Testing ten moments of four fermion modes

The c are fermion operators, and n = c†c. Does any state have these means?
  (a) ⟨n₁n₂⟩ = 0.1, ⟨n₁n₄⟩ = 0.1, ⟨n₂n₃⟩ = 0.1, ⟨n₂n₄⟩ = 0.4, ⟨n₁c†₂c₄⟩ = −0.1, ⟨n₂c†₁c₃⟩ = 0, ⟨n₂c†₁c₄⟩ = 0.2, ⟨n₂c†₃c₄⟩ = −0.2, ⟨n₄c†₁c₂⟩ = 0.2, ⟨c†₁c†₄c₃c₂⟩ = 0
  (b) ⟨n₁n₂⟩ = 0.1, ⟨n₁n₄⟩ = 0.2, ⟨n₂n₃⟩ = 0.1, ⟨n₂n₄⟩ = 0.4, ⟨n₁c†₂c₄⟩ = 0, ⟨n₂c†₁c₃⟩ = −0.1, ⟨n₂c†₁c₄⟩ = 0.2, ⟨n₂c†₃c₄⟩ = −0.2, ⟨n₄c†₁c₂⟩ = 0, ⟨c†₁c†₄c₃c₂⟩ = −0.1
  (c) ⟨n₁n₂⟩ = 0.16, ⟨n₁n₄⟩ = 0.64, ⟨n₂n₃⟩ = 0.1, ⟨n₂n₄⟩ = 0.04, ⟨n₁c†₂c₄⟩ = 0.32, ⟨n₂c†₁c₃⟩ = 0.1, ⟨n₂c†₁c₄⟩ = −0.08, ⟨n₂c†₃c₄⟩ = 0, ⟨n₄c†₁c₂⟩ = 0.16, ⟨c†₁c†₄c₃c₂⟩ = 0
  (d) ⟨n₁n₂⟩ = 0.74, ⟨n₁n₄⟩ = 0.16, ⟨n₂n₃⟩ = 0.16, ⟨n₂n₄⟩ = 0.2, ⟨n₁c†₂c₄⟩ = −0.32, ⟨n₂c†₁c₃⟩ = 0.32, ⟨n₂c†₁c₄⟩ = −0.2, ⟨n₂c†₃c₄⟩ = 0, ⟨n₄c†₁c₂⟩ = 0, ⟨c†₁c†₄c₃c₂⟩ = 0.16

(a) For A = x₁·c₂c₁ + x₂·c₄c₁ + x₃·c₃c₂ + x₄·c₄c₂ with real x, every state has ⟨A†A⟩ = xᵀMx ≥ 0 (the D condition). Here Mᵢⱼ is the real part of ⟨Oᵢ†Oⱼ⟩, for the operators O in A. The given means are real, so the adjoint of each operator has the same mean:
  M₁₁ = ⟨n₁n₂⟩; M₁₂ = ⟨n₁c†₂c₄⟩; M₁₃ = −⟨n₂c†₁c₃⟩; M₁₄ = −⟨n₂c†₁c₄⟩
  M₂₂ = ⟨n₁n₄⟩; M₂₃ = ⟨c†₁c†₄c₃c₂⟩; M₂₄ = ⟨n₄c†₁c₂⟩
  M₃₃ = ⟨n₂n₃⟩; M₃₄ = ⟨n₂c†₃c₄⟩
  M₄₄ = ⟨n₂n₄⟩
With the given numbers, M = [[0.1, −0.1, 0, −0.2], [−0.1, 0.1, 0, 0.2], [0, 0, 0.1, −0.2], [−0.2, 0.2, −0.2, 0.4]]. No principal 2 × 2 minor is negative. Completing squares,
  10xᵀMx = (x₃ − 2x₄)² + (x₁ − x₂ − 2x₄)² − 4x₄².

The squared forms are independent, so a negative coefficient makes xᵀMx negative for some x, and no state has these means. For example, A = c₂c₁ − c₄c₁ + c₃c₂ + c₄c₂ demands ⟨n₁n₂⟩ + ⟨n₁n₄⟩ + ⟨n₂n₃⟩ + ⟨n₂n₄⟩ − 2⟨n₁c†₂c₄⟩ − 2⟨n₂c†₁c₃⟩ − 2⟨n₂c†₁c₄⟩ + 2⟨n₂c†₃c₄⟩ − 2⟨n₄c†₁c₂⟩ − 2⟨c†₁c†₄c₃c₂⟩ ≥ 0, but 0.1 + 0.1 + 0.1 + 0.4 − 2·(−0.1) − 2·0.2 + 2·(−0.2) − 2·0.2 = −0.3.

(b) With the given numbers, M = [[0.1, 0, 0.1, −0.2], [0, 0.2, −0.1, 0], [0.1, −0.1, 0.1, −0.2], [−0.2, 0, −0.2, 0.4]]. Completing squares,
  10xᵀMx = (1/2)(2x₂ − x₃)² + (x₁ + x₃ − 2x₄)² − (1/2)x₃².

No state has these means: A = c₄c₁ + 2c₃c₂ + c₄c₂ demands ⟨n₁n₄⟩ + 4⟨n₂n₃⟩ + ⟨n₂n₄⟩ + 4⟨n₂c†₃c₄⟩ + 2⟨n₄c†₁c₂⟩ + 4⟨c†₁c†₄c₃c₂⟩ ≥ 0, but 0.2 + 4·0.1 + 0.4 + 4·(−0.2) + 4·(−0.1) = −0.2.

(c) With the given numbers, M = [[0.16, 0.32, −0.1, 0.08], [0.32, 0.64, 0, 0.16], [−0.1, 0, 0.1, 0], [0.08, 0.16, 0, 0.04]]. Completing squares,
  50xᵀMx = 5(−x₁ + x₃)² + 2(2x₁ + 4x₂ + x₄)² − 5x₁².

No state has these means: A = 2c₂c₁ − c₄c₁ + c₃c₂ demands 4⟨n₁n₂⟩ + ⟨n₁n₄⟩ + ⟨n₂n₃⟩ − 4⟨n₁c†₂c₄⟩ − 4⟨n₂c†₁c₃⟩ − 2⟨c†₁c†₄c₃c₂⟩ ≥ 0, but 4·0.16 + 0.64 + 0.1 − 4·0.32 − 4·0.1 = −0.3.

(d) With the given numbers, M = [[0.74, −0.32, −0.32, 0.2], [−0.32, 0.16, 0.16, 0], [−0.32, 0.16, 0.16, 0], [0.2, 0, 0, 0.2]]. Completing squares,
  50xᵀMx = 10(x₁ + x₄)² + 8(−2x₁ + x₂ + x₃)² − 5x₁².

No state has these means: A = c₂c₁ + c₄c₁ + c₃c₂ − c₄c₂ demands ⟨n₁n₂⟩ + ⟨n₁n₄⟩ + ⟨n₂n₃⟩ + ⟨n₂n₄⟩ + 2⟨n₁c†₂c₄⟩ − 2⟨n₂c†₁c₃⟩ + 2⟨n₂c†₁c₄⟩ − 2⟨n₂c†₃c₄⟩ − 2⟨n₄c†₁c₂⟩ + 2⟨c†₁c†₄c₃c₂⟩ ≥ 0, but 0.74 + 0.16 + 0.16 + 0.2 + 2·(−0.32) − 2·0.32 + 2·(−0.2) + 2·0.16 = −0.1.